Bounds from concavity in the Kondo lattice model on a chain with four-rings and three sites per cell at n = 8/9

Spin-½ electrons move on an infinite one-dimensional lattice with sites A, B and C in each cell. Each site i also has a localized spin ½, labelled i′. Each cell's bonds, with the far end's cell offset in brackets, are of three types:
  α: A–B, A–C
  β: A–A(1)
  γ: B–C(1)
Coordination numbers are 4 for A, and 2 for B and C.

  H = −Σ_bonds t T_ij + Σ_sites J_K S_i·S_i′,

with T_ij = Σ_σ (c†_iσ c_jσ + h.c.), n_i = n_i↑ + n_i↓ and S_i the spin at i. Here t = 1 and J_K = 2. There are n = 8/9 electrons per site, or 8/3 per cell, and e is the ground-state energy per site. What do energy bounds at other values of J_K prove about w = ⟨∂H/∂J_K⟩ per site, in any ground state at J_K = 2?

Bounds on e and w are rounded outwards (lower ones down, upper ones up). Gaps come from the printed numbers.

Here w = (1/3)⟨S_i·S_i′ on A⟩ + (2/3)⟨S_i·S_i′ on B and C⟩, averaged over equivalent terms. The ground state at J_K = 2 is a trial state at any other J_K, so e(J_K) ≤ e(2) + (J_K − 2)w. A lower bound at a larger J_K therefore limits w from below, and one at a smaller J_K from above.

Lower bounds come from Anderson's argument. In a symmetry-averaged state equivalent terms have equal means, so one cell of H − μ Σ n_i has the same mean as any cluster operator h with the same total coefficient for each type of term. That mean is at least the lowest level of h over all particle numbers, or the sum of these if several clusters share h. The equivalent sites are B ~ C. The coefficients are optimized on the sites A0 B0 C1 (I) and A0 B0 A1 (II), and then on A0 B0 C0 A1 C1, there with T_ij and S_i·S_j allowed on further pairs, in 5 s a point. Sites are named by position, so B1 is site B of cell 1. Upper bounds are from matrix-product states of bond dimension up to 56. The gap between the two is given relative to the energy that the upper bound gains over uncorrelated sites, filled at random so as to minimize just the on-site terms.

At J_K = 2, with sites numbered from 1 as listed, the coefficients on three sites, at μ = −0.53, round to
  h on I = −1.14 T_12 − T_23 + 0.01 S_1·S_1′ + 3.59 S_2·S_2′ + 0.1 S_3·S_3′ + 0.01 n_1 + 0.84 n_2 + 0.05 n_3.
  h on II = −0.86 T_12 − T_13 + 1.83 S_1·S_1′ + 0.16 S_3·S_3′ + 0.31 S_2·S_2′ + 0.39 n_1 + 0.13 n_3 + 0.17 n_2.
With 0, 1, 2, … electrons the lowest levels are about 0.00, −2.70, −2.927, −2.928, −2.87, −2.30, 1.80 on I; 0.00, −1.85, −2.326, −2.321, −2.02, −1.12, 1.38 on II. The proved minima give e ≥ [−2.9280 − 2.3263 − 0.53 × 8/3]/3 ≥ −2.223. A separate certificate, not shown, has less rounded coefficients, and its own minima over all particle numbers give −2.222.

At J_K = 4, the coefficients on three sites, at μ = −1.79, round to
  h on I = −T_12 − T_23 + 0.26 S_1·S_1′ + 5 S_2·S_2′ + 1.03 S_3·S_3′ + 0.12 n_1 + 1.62 n_2 + 0.69 n_3.
  h on II = −T_12 − T_13 + 2.75 S_1·S_1′ + 0.99 S_3·S_3′ + 1.97 S_2·S_2′ + 1.1 n_1 + 0.57 n_3 + 1.27 n_2.
The levels are about 0.00, −2.77, −2.845, −2.849, −2.41, −0.89, 4.86 on I; 0.00, −1.79, −2.056, −2.054, −0.68, 1.94, 5.88 on II. The proved minima give e ≥ [−2.8493 − 2.0562 − 1.79 × 8/3]/3 ≥ −3.227. A separate certificate with less rounded coefficients gives −3.226.

The table's other lower bounds, including all those on 5 sites, come from separate certificates that are not shown. Unless stated otherwise, what follows uses the better lower bound in each row.
J_K | lower bound, 3 sites | lower bound, 5 sites | upper bound | uncorrelated sites | gap
0 | −1.875 | −1.334 | – | – | –
0.5 | −1.891 | −1.440 | – | – | –
1 | −1.949 | −1.583 | −1.429 | −0.667 | 20%
1.5 | −2.061 | −1.766 | – | – | –
2 | −2.222 | −1.989 | −1.852 | −1.333 | 26%
3 | −2.668 | −2.516 | – | – | –
4 | −3.226 | −3.103 | −3.013 | −2.667 | 26%
6 | −4.445 | −4.353 | – | – | –
8 | −5.717 | −5.642 | – | – | –

The chords from J_K = 2 are:
  to 0: w ≤ (−1.852 + 1.334)/2 ≤ −0.259
  to 0.5: w ≤ (−1.852 + 1.440)/1.5 ≤ −0.274
  to 1: w ≤ (−1.852 + 1.583) ≤ −0.269
  to 1.5: w ≤ (−1.852 + 1.766)/0.5 ≤ −0.172
  to 3: w ≥ (−2.516 + 1.852) ≥ −0.664
  to 4: w ≥ (−3.103 + 1.852)/2 ≥ −0.626
  to 6: w ≥ (−4.353 + 1.852)/4 ≥ −0.626
  to 8: w ≥ (−5.642 + 1.852)/6 ≥ −0.632
So −0.626 ≤ w ≤ −0.274, from J_K = 6 and 0.5. The trial state has −0.508 (uncertified). With three sites the range is −0.645 to 0.012. The short chord to 3 is not the best, and over so small a step the gap 0.137 amounts to 0.14 in w.

At J_K = 1 the best chords go to 3 and 0: w ≥ (−2.516 + 1.429)/2 ≥ −0.544 and w ≤ (−1.429 + 1.334) ≤ −0.095, against −0.312 in the trial state.
At J_K = 4 the best chords go to 8 and 2: w ≥ (−5.642 + 3.013)/4 ≥ −0.658 and w ≤ (−3.013 + 1.989)/2 ≤ −0.512, against −0.621 in the trial state.
These two ranges overlap, so they do not prove that w changes at all. Concavity also fills in the table: e(2.5) is at least the average of −1.989 and −2.516, so at least −2.253, and at most −1.852 + 0.5 × (−0.274) ≤ −1.989.